Stretching zero-point energy of dichlorostibine

Consider the 3 bonds of dichlorostibine (SMILES [Cl][SbH][Cl]), leaving out all other motion: 1 and 2 are Sb–Cl (2.372 Å, a = 1.43 Å⁻¹); 3 is Sb–H (1.723 Å, a = 1.41 Å⁻¹). With Δrᵢ a bond's extension and aᵢ its Morse parameter, let xᵢ = aᵢΔrᵢ ∈ ℝ, pᵢ = −i∂/∂xᵢ and yᵢ = 1 − exp(−xᵢ). Wilson's kinetic matrix and B3LYP/def2-TZVPP force constants, rounded and without couplings under 0.4%, give symmetric matrices g and f. In cm⁻¹, H = p·gp + y·fy, with

p·gp = 1.27(p₁² + p₂²) + 33.5p₃² − 0.098p₁p₂,
y·fy = 24500(y₁² + y₂²) + 27000y₃² + 3500y₁y₂ + 660(y₁y₃ + y₂y₃).

Bound its lowest eigenvalue E. All claims are about this model, not about experiment.

Bounds, including any figure marked "at least", are rounded outwards (lower ones down, upper ones up); within lower bounds, ε and d·η/2 are rounded up, and the bonds' energies down, while the full N is shrunk slightly. The percentages below come from the printed numbers.

Uncoupled, each bond would be a Morse oscillator with energy √(gᵢᵢfᵢᵢ) − gᵢᵢ/4, in all 2·176.0769 + 942.6770 = 1294.8308. Since |2gᵢⱼpᵢpⱼ| ≤ ε(gᵢᵢpᵢ² + gⱼⱼpⱼ²) for ε = |gᵢⱼ|/√(gᵢᵢgⱼⱼ), and likewise for f, paying for the cross terms leaves the shares (0.961, 0.961, 1) of the gᵢᵢ and (0.915, 0.915, 0.974) of the fᵢᵢ. So E ≥ 2·165.1 + 930.23 = 1260.43, and with one quantum in bond 1 the next level is at least 1588.8.

Completing a square with any vector field F(x) gives p·gp ≥ div F − F·g⁻¹F. Take F = N(y − η) for a matrix N with diagonal d, so that div F = Σdᵢ(1 − yᵢ), and put η = f⁻¹d/2. What remains is a quadratic form, and

E ≥ tr N − d·η/2 whenever f − Nᵀg⁻¹N ⪰ 0.

For N = diag(173.2, 173.2, 948.7) that matrix has the pivots 844, 13.6, 3.85, and E ≥ 1295.1 − 8.84. The choice N = √(gf) makes the matrix vanish. Its trace is half the sum of the harmonic frequencies 346.5, 358.0, 1902.1, which before their rounding is at least 1303.28353. It has d = (176.12, 176.12, 951.05) and η = (0.00313, 0.00313, 0.0175), whose unrounded values give d·η/2 ≤ 8.89049. A rounded version that passes the test exactly is N = [176.11, 2.89, 0.36; 2.89, 176.11, 0.36; 9.78, 9.78, 951.03], which gives 1294.359.

From above, take the product of exp(−bᵢ(1 − mᵢ)xᵢ + bᵢyᵢ), with b = (138.9, 138.9, 28.39) and means ⟨y⟩ = m = (0.00314, 0.00314, 0.0175). Its energy is 643.060 (kinetic) + 643.030 (variances) + 8.859 (m·fm). Ritz's method multiplies it by polynomials in y. Each distance below is to the best opposite bound, 1294.393767 or 1294.393768, relative to the anharmonic correction 8.89049.

method | bound | distance | time
N diagonal | ≥ 1286.26 | 91% | 20 ms
N full (9 entries) | ≥ 1294.39304 | 0.0082% | 4 ms
degree 0 (1 function) | ≤ 1294.95 | 6.3% | 20 ms
degree 2 (10 functions) | ≤ 1294.3963 | 0.028% | 20 ms
degree 4 (35 functions) | ≤ 1294.393780 | 0.00015% | 20 ms
degree 6 (84 functions) | ≤ 1294.393768 | 1.1×10⁻⁵% | 20 ms

Temple's inequality, with the variance 9.851×10⁻⁵ at degree 6 and the next level's bound 1588.8, gives E ≥ 1294.393767. That beats the full N. So 1294.393767 ≤ E ≤ 1294.393768 for dichlorostibine, and the uncoupled value is too high by at least 0.43.

Forcing some entries of N to zero, and maximizing its trace again, shows what the 2 kinds of pair with the largest |NᵢⱼNⱼᵢ| are worth; the loss is the fall in the lower bound. Couplings are relative to the geometric mean of the diagonal, and the correlation of the y's is the Ritz state's.

pairs | bonds | in g | in f | correlation | loss
(1,2) | Sb–Cl, Sb–Cl | −0.039 | 0.071 | −0.055 | 5.8
(1,3) (2,3) | Sb–Cl, Sb–H | 0 | 0.013 | −0.004 | 7.2

For other masses, recalculate the full N, and the Ritz value at degree 6 with b and m adapted to the new g. A deuteron on bond 3 makes g₃₃ = 16.89 and 1022.7734 ≤ E ≤ 1022.7742.

Gaps and ratios use the printed bounds unless stated. Intermediate decimals and uncertified values are each rounded from full precision. The final lower bound is from Temple's inequality. The rounded N that is printed proves less.